The low levels of an electron and 11 charges in a centred pentagonal sandwich

Centre 1 (charge 6) is at (0,0,0); centres 2–6 (charge −0.25) are at height z = 2.4, 1.8 from the z axis, at azimuths 0°, 72°, …, 288°; centres 7–11 (charge −0.25) are at height z = −2.4, 1.8 from the z axis, at azimuths 36°, 108°, …, 324°. They are held fixed. An electron in ℝ³, at distances r₁, …, r₁₁ from them, has H = −½Δ − 6/r₁ + 0.25/r₂ + … + 0.25/r₁₁ in atomic units. Which levels lie below −0.845, and in what order?

Bounds are rounded outwards (lower ones down, upper ones up). Gaps come from the printed bounds.

The point group D₅d makes the sites within {2–11} equivalent. Its 8 symmetry sectors are named here by a function that belongs to each, about the centroid, (s) being the invariant one and φ the azimuth; (x,y), (xy), (xz) and (xyz) are 2-fold. The second level of (s) is called 2(s). One s orbital on each of the 11 sites spans 2×(s), (x,y), (z), (xy), (xz) and (xyz), and the 33 p orbitals span 2×(s), 4×(x,y), 3×(z), 3×(xy), 3×(xz), 3×(xyz), (sin 5φ) and (z sin 5φ).

Charge 6 alone has shells at −18, −9/2 and −2, and the others add 0.833 at its site. First-order perturbation theory within each shell is uncertified, and its states, described in brackets, needn't resemble the true ones. Matched to each sector's levels by rank, it puts 1(s) (1s) near −17.17, 1(x,y) (2p) near −3.674, 2(s) (2s) near −3.667, 1(z) (2p) near −3.652, 3(s) (mostly 3s) near −1.232, 2(x,y) (3p) near −1.215, 1(xy) (3d) near −1.212, 1(xz) (3d) near −1.144, 2(z) (3p) near −1.104 and 4(s) (mostly 3d) near −1.093.

By Birman–Schwinger, the levels below −(1.3)²/2 are as many as the eigenvalues above 1.3 of Σ ZᵢPᵢₙ/n, where Zᵢ is site i's charge and Pᵢₙ projects on its shell n of Sturmians (hydrogen orbitals with exponent 1.3) in the inner product of −½Δ + 0.845. Past shell N, 0 ≤ 1/n ≤ 1/(N+1). The count is largest with 1/(N+1) for the charge 6 and 0 for the negative ones, and smallest the other way round. The larger count is finite once 6/(N+1) < 1.3, from N = 4 on. Interval arithmetic gives these numbers of levels in each sector, and of states in all:
N | (s) | (x,y) | (z) | (xy) | (xz) | others | states | time
2 | ≥2 | ≥1 | ≥1 | ≥0 | ≥0 | ≥0 | ≥5 | 10 ms
3 | ≥2 | ≥1 | ≥1 | ≥1 | ≥0 | ≥0 | ≥7 | 10 ms
4 | 3–4 | 2 | 1–2 | 1 | 1 | 0–1 | 12–16 | 60 ms
6 | 4 | 2 | 2 | 1 | 1 | 0 | 14 | 0.1 s
So exactly 14 states, not counting spin, lie below −0.845.

Moving the exponent from 1.3 until a count changes encloses each level E.
level | N=4 (0.3 s) | N=8 (0.9 s) | N=11 (4.8 s) | functions | last gap/(−E)
1(s) | [−18.1, −15.1] | [−18.0, −16.3] | [−17.8, −16.7] | 332 | 7%
2(s) | [−4.34, −3.01] | [−3.81, −3.37] | [−3.80, −3.47] | 332 | 10%
3(s) | [−1.74, −0.97] | [−1.36, −1.14] | [−1.29, −1.17] | 332 | 10%
4(s) | [−1.55, −0.79] | [−1.25, −0.98] | [−1.18, −1.03] | 332 | 15%
1(x,y) | [−4.47, −3.09] | [−4.04, −3.53] | [−3.85, −3.60] | 556 | 7%
2(x,y) | [−1.60, −0.91] | [−1.38, −1.10] | [−1.34, −1.15] | 556 | 17%
1(z) | [−4.42, −3.06] | [−4.03, −3.50] | [−3.83, −3.58] | 328 | 7%
2(z) | [−1.51, −0.76] | [−1.28, −0.97] | [−1.24, −1.03] | 328 | 20%
1(xy) | [−1.83, −1.00] | [−1.39, −1.17] | [−1.280, −1.201] | 555 | 7%
1(xz) | [−1.73, −0.90] | [−1.34, −1.09] | [−1.224, −1.129] | 557 | 8%
Of 37 pairs of levels in different sectors, these columns order 20, 20 and 21. N = 11 proves 1(s) < (1(x,y), 1(z), 2(s), not fully ordered) < (2(x,y), 3(s), 1(xy), 2(z), 1(xz), 4(s), not fully ordered).

The counts are also what Lehmann's method needs. If (H−λ)(H+0.845) is negative on the span of m independent trial functions of a sector, the top m of its counted levels lie above λ. With Ritz's upper bounds, even-tempered s, p, d and f Gaussians of that symmetry give
1(s) in [−17.16751, −17.16664], 2(s) in [−3.66780, −3.66696], 3(s) in [−1.2409, −1.2386] and 4(s) in [−1.1029, −1.0975] (150 functions, 39 s);
1(x,y) in [−3.67425, −3.67380] and 2(x,y) in [−1.2263, −1.2244] (171 functions, 217 s);
1(z) in [−3.65298, −3.65257] and 2(z) in [−1.1143, −1.1117] (126 functions, 32 s);
1(xy) in [−1.2191, −1.2157] (161 functions, 191 s);
1(xz) in [−1.1515, −1.1477] (161 functions, 192 s).
Taking the better of each pair of bounds, 1(s) < 1(x,y) < 2(s) < 1(z) < 3(s) < 2(x,y) < 1(xy) < 1(xz) < 2(z) < 4(s).

The first excitation, to 1(x,y), costs between 13.4 and 13.5. Among the pairs of levels in different sectors that the first-order estimate orders, these bounds confirm 37 and reverse none.

With all lengths times 1.5, N = 11 gives 1(s) in [−18.0, −16.7], 1(x,y) in [−4.24, −3.81], 2(s) in [−4.05, −3.71], 1(z) in [−4.24, −3.80], 3(s) in [−1.58, −1.40], 2(x,y) in [−1.57, −1.35], 1(xy) in [−1.60, −1.42], 1(xz) in [−1.58, −1.40], 2(z) in [−1.54, −1.31] and 4(s) in [−1.51, −1.31]. These enclosures don't show that any pair changes order.